Ising model on the hexagonal lattice of chains, with J₁, J₂, J₃, J₅, J₆ and h

The infinite hexagonal lattice of chains consists of the integer points (x, y, z), with metric R² = 3x² + 3xy + 3y² + 2z². Each site has a spin σ = ±1, and H = Σ J σᵢσⱼ − Σ h σᵢ, counting each pair once, with couplings labelled by symmetry class.

class | R² | example | pairs per site
1 | 2 | (0,0,0) to (0,0,1) | 1
2 | 3 | (0,0,0) to (1,0,0) | 3
3 | 5 | (0,0,0) to (1,0,1) | 6
5 | 9 | (0,0,0) to (1,1,0) | 3
6 | 11 | (0,0,0) to (1,0,2), Δz = ±2 | 6

Bound the ground-state energy per site, E₀, for (J₁, J₂, J₃, J₅, J₆, h) = (−10, 3, −2, 2, 5, 28), (6, 4, 1, −1, 1, 32) and (−12, 11, −6, 7, −2, 3).

With spatial averages M = ⟨σ⟩ and C = ⟨σᵢσⱼ⟩, the energy per site is E = J₁C₁ + 3J₂C₂ + 6J₃C₃ + 3J₅C₅ + 6J₆C₆ − hM. An inequality that holds in every state of a small cluster can be averaged over all the cluster's symmetry images. That makes it a linear constraint on these moments in any configuration, periodic or not. Below, a, b, c, … are the values on a cluster's sites, in order, and brackets give the classes of their pairs. Each step adds a constraint that the last optimum violates, and minimizes E again. The steps were picked from a wider search, with the final certificate known.

For (−10, 3, −2, 2, 5, 28), E = −28M − 10C₁ + 9C₂ − 12C₃ + 6C₅ + 30C₆. Term by term, E ≥ −95 at the moments (M, C₁, C₂, C₃, C₅, C₆) = (1, 1, −1, 1, −1, −1).
On the pair a (0,0,0), b (1,0,2) [in class 6], L₁ = ⟨(1−a)(1−b)⟩ = 1 − 2M + C₆ ≥ 0. It was −2 at the last optimum; now linear programming gives E ≥ −67 at (0, 1, −1, 1, −1, −1).
On the triangle a (0,0,0), b (0,0,1), c (1,0,2) [ab in class 1; bc in 3; ac in 6], ⟨(a−b+c)²⟩ = 3 − 2C₁ − 2C₃ + 2C₆ ≥ 1, as the sum is odd, so L₂ = 1 − C₁ − C₃ + C₆ ≥ 0. It was −2; now E ≥ −47 at (0, −1, −1, 1, −1, −1).
On (0,0,0), (0,1,0), (1,0,2) [ab in 2; ac, bc in 6], (a+b+c)² ≥ 1 gives L₃ = 1 + C₂ + 2C₆ ≥ 0. It was −2; now E ≥ −41 at (1/2, 0, −1, 1, −1, 0).
On (0,0,0), (1,1,0) [in class 5], L₄ = ⟨(1−a)(1−b)⟩ = 1 − 2M + C₅ ≥ 0. It was −1; now E ≥ −35 at (1/2, 0, −1, 1, 0, 0).
On (0,0,0), (1,0,0) [in class 2], L₅ = ⟨(1−a)(1−b)⟩ = 1 − 2M + C₂ ≥ 0. It was −1; now E ≥ −33 at (1/3, −1/3, −1/3, 1, −1/3, −1/3).
On (0,0,0), (0,1,1), (1,0,2) [ab, bc in 3; ac in 6], (a−b+c)² ≥ 1 gives L₆ = 1 − 2C₃ + C₆ ≥ 0. It was −4/3; now E ≥ −95/3 at (1/3, 1/3, −1/3, 1/3, −1/3, −1/3).
On the tetrahedron a (0,0,0), b (1,1,0), c (1,0,2), d (0,1,2) [cd in 2; ab in 5; ac, ad, bc, bd in 6], ⟨(a+b+c+d−1)²⟩ = 5 − 8M + 2C₂ + 2C₅ + 8C₆ ≥ 1, so L₇ = 2 − 4M + C₂ + C₅ + 4C₆ ≥ 0. It was −4/3; now E ≥ −26 at (0, 1/2, −1, 1/2, −1, 0).
On (0,0,0), (1,0,0), (0,0,1) [ac in 1; ab in 2; bc in 3], (a+b−c)² ≥ 1 gives L₈ = 1 − C₁ + C₂ − C₃ ≥ 0. It was −1; now E ≥ −25 at (1/2, 1/2, 0, 1/2, 0, 0).
On the tetrahedron a (0,0,0), b (0,1,0), c (0,0,1), d (1,0,2) [ac in 1; ab in 2; bc, cd in 3; ad, bd in 6], ⟨(a+b−c+d−1)²⟩ = 5 − 4M − 2C₁ + 2C₂ − 4C₃ + 4C₆ ≥ 1, so L₉ = 2 − 2M − C₁ + C₂ − 2C₃ + 2C₆ ≥ 0. It was −1/2; now E ≥ −24 at (1/2, 1, 0, 0, 0, 0).
The certificate is E + 24 = 7L₂ + (5/4)L₄ + (5/4)L₅ + (19/4)L₇ + L₈ + 2L₉, in which no term is negative. From above, a search of periodic cells suggests σ = −1 only at (0,0,0), with periods (0,0,1), (2,0,0), (0,2,0) (4-site cell). Per cell 0 of 4, 6 of 12, 12 of 24, 6 of 12 and 12 of 24 pairs are antiparallel, which matches the optimum, so E₀ = −24.
Relative to the ordering energy (a uniformly random configuration’s energy minus this one’s), 24, the gap went 296%, 179%, 96%, 71%, 46%, 38%, 32%, 8.3%, 4.2%, 0, and dropping one constraint reopens it to 13% (L₂), 6.9% (L₄), 26% (L₇), 4.2% (L₈) or 4.2% (L₉). Dropping just L₅ costs nothing. For general couplings the multipliers are (12J₃ + h − 4J₁ − 6J₂ − 6J₅)/2 on L₂, (18J₅ + h − 6J₂ − 12J₃ − 12J₆)/8 on L₄, (36J₃ + 5h − 8J₁ − 6J₂ − 30J₅ − 12J₆)/8 on L₅, (6J₂ + 12J₃ + 6J₅ + 12J₆ − h)/8 on L₇, (6J₂ + 6J₅ − h)/2 on L₈ and J₁ − 6J₃ on L₉. Varying h alone, the proof holds for 26 ≤ h ≤ 30.

For (6, 4, 1, −1, 1, 32), E = −32M + 6C₁ + 12C₂ + 6C₃ − 3C₅ + 6C₆. With L₁ to L₉, E ≥ −95/3 at (1/3, −1, −1/3, −1, 1, −1/3).
On (0,0,0), (1,0,1) [in class 3], L₁₀ = ⟨(1−a)(1−b)⟩ = 1 − 2M + C₃ ≥ 0. It was −2/3; now E ≥ −83/3 at (1/3, −1, −1/3, −1/3, 1, −1/3).
On (0,0,0), (0,0,1) [in class 1], L₁₁ = ⟨(1−a)(1−b)⟩ = 1 − 2M + C₁ ≥ 0. It was −2/3; now E ≥ −27 at (0, −1, −1, −1, 1, 0).
On (0,0,0), (1,0,0), (0,1,0) [all pairs in class 2], (a+b+c)² ≥ 1 gives L₁₂ = 1 + 3C₂ ≥ 0. It was −2; now E ≥ −71/3 at (1/3, −1/3, −1/3, −1/3, 1, −1/3).
On the rectangle a (0,0,0), b (1,0,0), c (0,0,1), d (1,0,1) [ac, bd in 1; ab, cd in 2; ad, bc in 3], ⟨(a+b+c+d−1)²⟩ = 5 − 8M + 4C₁ + 4C₂ + 4C₃ ≥ 1, so L₁₃ = 1 − 2M + C₁ + C₂ + C₃ ≥ 0. It was −2/3; now E ≥ −59/3 at (1/3, −1/3, −1/3, 1/3, 1, −1/3).
The certificate is E + 59/3 = (14/3)L₁ + (2/3)L₃ + (16/3)L₅ + 6L₁₃ + 3(1 − C₅). Take σ = −1 only where 2x − 2y + 3z ≡ 0, 1 mod 6 (6-site cell). Per cell 4 of 6, 12 of 18, 12 of 36, 0 of 18 and 24 of 36 pairs are antiparallel, which matches the optimum, so E₀ = −59/3.
Relative to the ordering energy, 59/3, the gap went 61%, 41%, 37%, 20%, 0, and dropping one constraint reopens it to 4.2% (L₁), 14% (L₅) or 20% (L₁₃). Dropping just L₃ costs nothing. For general couplings the multipliers are (6J₃ + 12J₆ + 2h − J₁ − 12J₂)/6 on L₁, (6J₂ + 6J₃ + 12J₆ − J₁ − h)/6 on L₃, (12J₂ + h − 5J₁ − 6J₃ − 12J₆)/6 on L₅, (J₁ − 6J₃)/2 on L₆, J₁ on L₁₃ and −3J₅ on (1 − C₅). Varying h alone, the proof holds for 18 ≤ h ≤ 36.

For (−12, 11, −6, 7, −2, 3), E = −3M − 12C₁ + 33C₂ − 36C₃ + 21C₅ − 12C₆. With L₁ to L₁₃, E ≥ −76 at (0, −1/3, −1/3, 1, −1, 1).
On (0,0,0), (1,1,0), (1,0,1) [ac, bc in 3; ab in 5], (a+b−c)² ≥ 1 gives L₁₄ = 1 − 2C₃ + C₅ ≥ 0. It was −2; now E ≥ −52 at (0, 2/3, −1/3, 0, −1, 1).
On (0,0,0), (1,1,0), (1,0,2) [ab in 5; ac, bc in 6], (a+b−c)² ≥ 1 gives L₁₅ = 1 + C₅ − 2C₆ ≥ 0. It was −2; now E ≥ −40 at (0, 2/3, −1/3, 0, −1, 0).
On a (1,−1,0), b (−1,0,0), c (0,0,0), d (0,1,0), e (0,0,1) [ce in 1; ac, bc, cd in 2; ae, be, de in 3; ab, ad, bd in 5], ⟨(a+b+c+d−e)²⟩ = 5 − 2C₁ + 6C₂ − 6C₃ + 6C₅ ≥ 1, so L₁₆ = 2 − C₁ + 3C₂ − 3C₃ + 3C₅ ≥ 0. It was −8/3; now E ≥ −37 at (1/3, 0, −1/3, 2/3, 1/3, 2/3).
On a (1,0,−1), b (0,0,0), c (1,0,0), d (0,1,0), e (1,1,0), f (0,0,1), g (1,0,1), k (0,1,1), add these lines, whose means follow the arrows:
  −(bf + cg + dk) → −3C₁
  bc + bd + cd + ce + de + fg + fk + gk → 8C₂
  −(ae + bg + bk + cf + ck + df + dg + eg + ek) → −9C₃
  be → C₅
  −af → −C₆
Over 2⁸ states the least sum is −4, so L₁₇ = 4 − 3C₁ + 8C₂ − 9C₃ + C₅ − C₆ ≥ 0. It was −5; now E ≥ −25 at (1/3, 1, 1/3, 1/3, −1/3, 1/3).
On the tetrahedron a (1,−1,0), b (−1,0,0), c (0,1,0), d (0,0,2) [ab, ac, bc in 5; ad, bd, cd in 6], ⟨(a+b+c−d−1)²⟩ = 5 − 4M + 6C₅ − 6C₆ ≥ 1, so L₁₈ = 2 − 2M + 3C₅ − 3C₆ ≥ 0. It was −2/3; now E ≥ −24 at (0, 1, 1/3, 1/3, −1/3, 1/3).
The certificate is E + 24 = (9/64)L₁₄ + (153/64)L₁₅ + (15/4)L₁₆ + (87/32)L₁₇ + (3/2)L₁₈ + (3/32)(1 − C₁). Take σ = −1 only where y ≡ 0, 1 mod 4 (4-site cell). Per cell 0 of 4, 4 of 12, 8 of 24, 8 of 12 and 8 of 24 pairs are antiparallel, which matches the optimum, so E₀ = −24.
Relative to the ordering energy, 24, the gap went 217%, 117%, 67%, 54%, 4.2%, 0, and dropping one constraint reopens it to 0.27% (L₁₄), 13% (L₁₅), 33% (L₁₆), 54% (L₁₇) or 4.2% (L₁₈). The simpler choice of σ = −1 only where y ≡ 0 mod 2 (2-site cell) has moments (0, 1, −1/3, −1/3, −1/3, −1/3), so the certificate's nonzero terms are L₁₄ = 4/3, L₁₅ = 4/3, L₁₇ = 4/3 and L₁₈ = 2, and it lies (9/64)·(4/3) + (153/64)·(4/3) + (87/32)·(4/3) + (3/2)·2 = 10 above the lower bound.

The searches whose results were kept took 2 s.